Casimir bounds for a Heisenberg magnet on a graph of six sites and seven bonds

Site i has spin sᵢ and spin vector Sᵢ (ħ = 1). Enclose the lowest eigenvalue E₀ of
  (a) H = S₁·S₂ + S₁·S₃ + S₂·S₄ + S₂·S₅ + S₃·S₄ + S₃·S₅ + S₅·S₆, with spin 1/2 on sites 1 and 4; 5/2 on sites 2, 3, 5 and 6
  (b) H = 2S₁·S₂ + 2S₁·S₃ + 2S₂·S₄ + S₂·S₅ + 2S₃·S₄ + S₃·S₅ + 2S₅·S₆, with all spins 1
  (c) H = S₁·S₂ + S₁·S₃ + S₂·S₄ + S₂·S₅ + S₃·S₄ + S₃·S₅ + S₅·S₆, with all spins 1/2

Bounds are rounded outwards (lower ones down, upper ones up). Percentages come from the rounded numbers as printed.

(a) Giving each term its own lowest eigenvalue, E₀ ≥ −133/4. Larger blocks can do better, and the addition of angular momenta solves some of them.

If the spins of two groups of sites add up to p ≥ q, the scalar product of their spin vectors is at least −q(p + 1). Allowing stars (a site with some of its neighbours), write H as the sum of the left sides in
  S₁·(S₂ + S₃) ≥ −(1/2)·6 = −3
  S₄·(S₂ + S₃) ≥ −3
  S₅·(S₂ + S₃ + S₆) ≥ −(5/2)·(17/2) = −85/4
So E₀ ≥ −109/4 = −27.25. Allowing bipartite blocks (two groups with every bond between them) gains nothing.

For an upper bound, take the state with
  S₂ + S₃ + S₆ (spin 15/2) and S₁ + S₄ + S₅ (spin 7/2) coupled to spin 4 up, with scalar product −119/4 and ⟨S₁ᶻ⟩ = ⟨S₄ᶻ⟩ = −2/5, ⟨S₂ᶻ⟩ = ⟨S₃ᶻ⟩ = ⟨S₆ᶻ⟩ = 34/15, ⟨S₅ᶻ⟩ = −2
In a group of sites at its largest spin p, Sᵢ acts as sᵢ/p times the group's spin, and an inner bond gives sᵢsⱼ. The moments follow from a rule: if spins p and q are coupled to total spin S with Sᶻ = S, the first has the mean z component [S(S+1) + p(p+1) − q(q+1)]/(2S + 2). This gives ⟨H⟩ = −17/12 − 17/12 − 17/12 − 85/12 − 17/12 − 85/12 − 85/12 = −323/12 ≤ −26.9166.

Hence −27.25 ≤ E₀ ≤ −26.9166, a gap of 1.2% of the trial energy's depth below the spectrum's mean (at 0). Numerically (uncertified) E₀ ≈ −27.1343, so the upper bound has 65% of the slack.

(b) Term by term, E₀ ≥ −24.

Allowing stars, write H as the sum of the left sides in
  2S₅·S₆ ≥ −2·1·2 = −4
  S₂·(S₁ + S₄) ≥ −1·3 = −3
  S₂·(S₁ + S₄ + S₅) ≥ −1·4 = −4
  S₃·(S₁ + S₄) ≥ −3
  S₃·(S₁ + S₄ + S₅) ≥ −4
The shared terms add up: 1 + 1 = 2 for S₁·S₂, S₂·S₄, S₁·S₃, S₃·S₄. So E₀ ≥ −18. Allowing bipartite blocks gains nothing.

For an upper bound, take the state with
  S₁ + S₄ (spin 2) and S₂ + S₃ (spin 2) coupled to spin 0, with scalar product −6
  the singlet S₅·S₆ = −2
A bond between separate factors of the state gives ⟨Sᵢᶻ⟩⟨Sⱼᶻ⟩. This gives ⟨H⟩ = 2·(−3/2) + 2·(−3/2) + 2·(−3/2) + 2·(−3/2) + 2·(−2) = −16.

Hence −18 ≤ E₀ ≤ −16, a gap of 13% of the trial energy's depth below the spectrum's mean (at 0). Numerically E₀ ≈ −16.9343, so the lower bound has 53% of the slack.

(c) Term by term, E₀ ≥ −21/4.

Allowing stars, write H as the sum of the left sides in
  S₅·S₆ ≥ −(1/2)·(3/2) = −3/4
  S₂·(S₁ + S₄ + S₅) ≥ −(1/2)·(5/2) = −5/4
  S₃·(S₁ + S₄ + S₅) ≥ −5/4
So E₀ ≥ −13/4 = −3.25. Allowing bipartite blocks gains nothing.

For an upper bound, take a + 2b + c − d, where a = (1,2)(3,4)(5,6), b = (1,3)(2,4)(5,6), c = (1,2)(3,5)(4,6), d = (1,6)(2,5)(3,4) are products of singlets (↑↓ − ↓↑)/√2. Between two of them, Sᵢ·Sⱼ is −3/4 or 3/4 times the overlap if their bonds link i to j in an odd or even number of steps, and otherwise 0. So
  ⟨a|H|a⟩ = (3/4)(−1 − 1 − 1) = −9/4
  ⟨a|b⟩ = 1/2, ⟨a|H|b⟩ = (3/8)(−1 − 1 − 1 − 1 − 1) = −15/8
  ⟨a|c⟩ = 1/2, ⟨a|H|c⟩ = (3/8)(−1 − 1 − 1 − 1) = −3/2
  ⟨a|d⟩ = −1/2, ⟨a|H|d⟩ = (−3/8)(−1 − 1 − 1 − 1) = 3/2
  ⟨b|H|b⟩ = (3/4)(−1 − 1 − 1) = −9/4
  ⟨b|c⟩ = 1/4, ⟨b|H|c⟩ = (3/16)(−1 − 1 − 1 − 1 − 1 − 1 − 1) = −21/16
  ⟨b|d⟩ = −1/4, ⟨b|H|d⟩ = (−3/16)(−1 − 1 − 1 − 1 − 1 − 1 − 1) = 21/16
  ⟨c|H|c⟩ = (3/4)(−1 − 1) = −3/2
  ⟨c|d⟩ = −1/4, ⟨c|H|d⟩ = (−3/16)(−1 − 1 − 1 − 1 − 1 − 1 − 1) = 21/16
  ⟨d|H|d⟩ = (3/4)(−1 − 1) = −3/2
and ⟨H⟩ = [−9/4 + 4·(−15/8) + 2·(−3/2) − 2·(3/2) + 4·(−9/4) + 4·(−21/16) − 4·(21/16) − 3/2 − 2·(21/16) − 3/2]/[1 + 4·(1/2) + 2·(1/2) − 2·(−1/2) + 4 + 4·(1/4) − 4·(−1/4) + 1 − 2·(−1/4) + 1] = −109/36 ≤ −3.0277.

Hence −3.25 ≤ E₀ ≤ −3.0277, a gap of 7.3% of the trial energy's depth below the spectrum's mean (at 0). Numerically E₀ ≈ −3.0308, so the lower bound has 99% of the slack.